Eleven neutrons in the 0j15/2 shell with a Gaussian force: bounds on the lowest I = 13/2 level

Eleven neutrons occupy one j = 15/2 orbit, a finite basis of 16 states. In MeV,
H = −2 n₀ − 1.73 n₂ − 1.31 n₄ − 0.97 n₆ − 0.77 n₈ − 0.68 n₁₀ − 0.69 n₁₂ − 0.92 n₁₄,
where n_J counts the pairs of angular momentum J = 0, 2, …, 14. The pair energies come, scaled and rounded, from an attraction ∝ exp(−r²/μ²) that is the same in all partial waves, with μ = 1.5 in units of the oscillator length. Bound E, the lowest of the eleven levels with total spin I = 13/2.

Bounds are rounded outwards (lower ones down, upper ones up), and the certificate's collected terms down. Gaps and percentages come from the printed numbers.

⟨H⟩ depends only on the mean n_J ≥ 0, so minimizing it under any conditions that every state obeys bounds E from below. There are 11·10/2 = 55 pairs, so E ≥ 55·(−2) = −110. Written as a sum over pairs, I² fixes X = 6 n₂ + 20 n₄ + 42 n₆ + 72 n₈ + 110 n₁₀ + 156 n₁₂ + 210 n₁₄ at I(I + 1) + 11·9·j(j + 1) = 195/4 + 25245/4 = 6360. These sum rules give −77.30, at n₀ = 173/7 and n₁₄ = 212/7.

The square of the rank-k multipole operator (k = 2, …, 15) can't be negative. Recoupled into pairs, it is G_k = 11 + 2 Σ R_k(J) n_J ≥ 0, with R_k(J) = −16{15/2 15/2 J; 15/2 15/2 k} (a 6j symbol). The five holes form pairs too. In a channel of w = 2J + 1 states, reordering the operators counts h_J = n_J + w(1 − 2·11/16) ≥ 0 of them, so n₀ ≥ 3/8, n₂ ≥ 15/8, n₄ ≥ 27/8, n₆ ≥ 39/8, n₈ ≥ 51/8, n₁₀ ≥ 63/8, n₁₂ ≥ 75/8 and n₁₄ ≥ 87/8. With v particles unpaired (the seniority), the quasi-spin Casimir gives n₀ = (11 − v)(7 − v)/32. The levels divide into 2 with v = 3 and 9 with v = 5, so n₀ ≤ 1.

Of these 23 inequalities the minimum violates 14. Each step imposes the violated one that raises the bound most. Only the closest runners-up are named, and bounds come from the unrounded minima.
1. G₃ = 11 − (881790 n₀ + 642694 n₂ + 194470 n₄ − 236642 n₆ − 400722 n₈ − 164970 n₁₀ + 294294 n₁₂ + 248430 n₁₄)/440895 is −55.5 there. Imposing G₃ ≥ 0 gives E ≥ −57.55, at n₀ ≈ 9.62, n₈ ≈ 22.97 and n₁₄ ≈ 22.41. In its place, G₁₅ (which was −38) would give −57.70, G₅ (which was −65) would give −62.63 and n₁₀ ≥ 63/8 would give −71.36.
2. Imposing n₁₂ ≥ 75/8 gives E ≥ −53.68, at n₀ ≈ 7.89, n₈ ≈ 21.94, n₁₂ = 75/8 and n₁₄ ≈ 15.80. In its place, n₁₀ ≥ 63/8 would give −56.16, G₁₅ (which was −8.6) would give −56.70 and G₅ (which was −40) would give −56.76.
3. Imposing n₁₀ ≥ 63/8 gives E ≥ −52.28, at n₀ ≈ 7.61, n₈ ≈ 16.65, n₁₀ = 63/8, n₁₂ = 75/8 and n₁₄ ≈ 13.49. In its place, n₀ ≤ 1 would give −53.18.
4. Imposing n₀ ≤ 1 gives E ≥ −51.80, at n₀ = 1, n₂ ≈ 4.09, n₆ ≈ 16.98, n₁₀ = 63/8, n₁₂ = 75/8 and n₁₄ ≈ 15.68. In its place, G₁₃ (which was −13) would give −51.91.
5. Imposing n₄ ≥ 27/8 gives E ≥ −51.65, at n₀ = 1, n₂ ≈ 2.39, n₄ = 27/8, n₆ ≈ 15.22, n₁₀ = 63/8, n₁₂ = 75/8 and n₁₄ ≈ 15.76. In its place, G₇ (which was −8.4) would give −51.80.
6. Imposing n₈ ≥ 51/8 gives E ≥ −51.65, at n₀ = 1, n₂ ≈ 4.02, n₄ = 27/8, n₆ ≈ 8.01, n₈ = 51/8, n₁₀ = 63/8, n₁₂ = 75/8 and n₁₄ ≈ 14.97. In its place, G₇ (which was −5.0) would give −51.65.
Now all 23 hold. For a certificate, subtract the conditions with rounded multipliers, collect terms, and give all 55 pairs the lowest coefficient:
H ≥ H − 0.336 G₃ − 0.3998 h₁₂ − 0.1748 h₁₀ − 0.07282 (1 − n₀) − 0.04347 h₄ − 0.00003131 h₈ − 0.002498 (X − 6360)
≥ 17.3900 − 1.2552 n₀ − 1.2552 n₂ − 1.2553 n₄ − 1.2553 n₆ − 1.2553 n₈ − 1.2554 n₁₀ − 1.2553 n₁₂ − 1.2553 n₁₄
≥ 17.3900 − 55·1.2554 ≥ −51.66. The unrounded certificate, which isn't printed, proves the stronger −51.65.
Leaving out one group at a time, the linear program falls to −53.59 without the odd-rank G_k, to −52.24 without the hole pairs and to −51.67 without seniority, and can spare the even-rank G_k.

Trial states in this sector bound E from above. One of greatest G₂, with n_J ≈ 0.80, 2.92, 5.13, 6.40, 7.40, 8.10, 10.12, 14.14, gives E ≤ −50.76. The best I = 13/2 vector in 150 determinants (50 ms), with n_J ≈ 0.90, 3.03, 4.93, 6.25, 7.36, 8.28, 10.22, 14.02, gives E ≤ −50.81. The best vector's excess of 0.85 MeV over −51.66 comes from the certificate's terms (multiplier times value in the unrounded state), led by 0.336·1.04 for G₃ (41%), 0.3998·0.847 for h₁₂ (40%), 0.1748·0.410 for h₁₀ (8%) and 0.04347·1.55 for h₄ (8%). The other 3% is rounding and smaller terms.

For O of the form a†a†a† (T1) or a†a†a (T2), the three-body terms of O†O + OO† ≥ 0 cancel, which leaves 40 matrix conditions on the n_J, of size ≤ 8. Step 6 violates 19, above all T2 at rank 7/2. That one implies −86 n₀ − 34 n₂ + 117 n₄ − 30 n₆ + 55 n₈ + 18 n₁₀ − 11 n₁₂ − 31 n₁₄ ≥ 0, where step 6 has −143, and this cut alone gives −51.63. With all 40, a minimum (uncertified) has n_J ≈ 1.00, 3.08, 4.94, 6.32, 7.26, 8.06, 10.08, 14.27.
conditions | E ≥ | gap | time
sum rules | −77.30 | 1280% | <1 ms
linear program | −51.65 | 41% | 4 ms
+ T1 | −51.65 | 41% | 30 ms
+ T2 | −51.08 | 13% | 80 ms
Gaps to the upper bound are shares of the 2.07 MeV of binding below −48.74, the mean energy of all states. So −51.08 ≤ E ≤ −50.81 MeV, with the lower bound from the T2 row, whose own certificate isn't printed.

Adding ⟨H⟩ ≤ −50.81 and extremizing each n_J encloses its mean in the true lowest state.
J | linear program | + T1, T2
0 | 0.37 to 1.00 | 0.37 to 1.00
2 | 1.87 to 5.14 | 2.04 to 4.33
4 | 3.37 to 8.17 | 3.51 to 6.49
6 | 4.87 to 9.25 | 5.17 to 7.70
8 | 6.37 to 9.28 | 6.37 to 8.44
10 | 7.87 to 11.35 | 7.87 to 9.50
12 | 9.37 to 11.48 | 9.68 to 10.91
14 | 13.13 to 15.08 | 13.52 to 14.39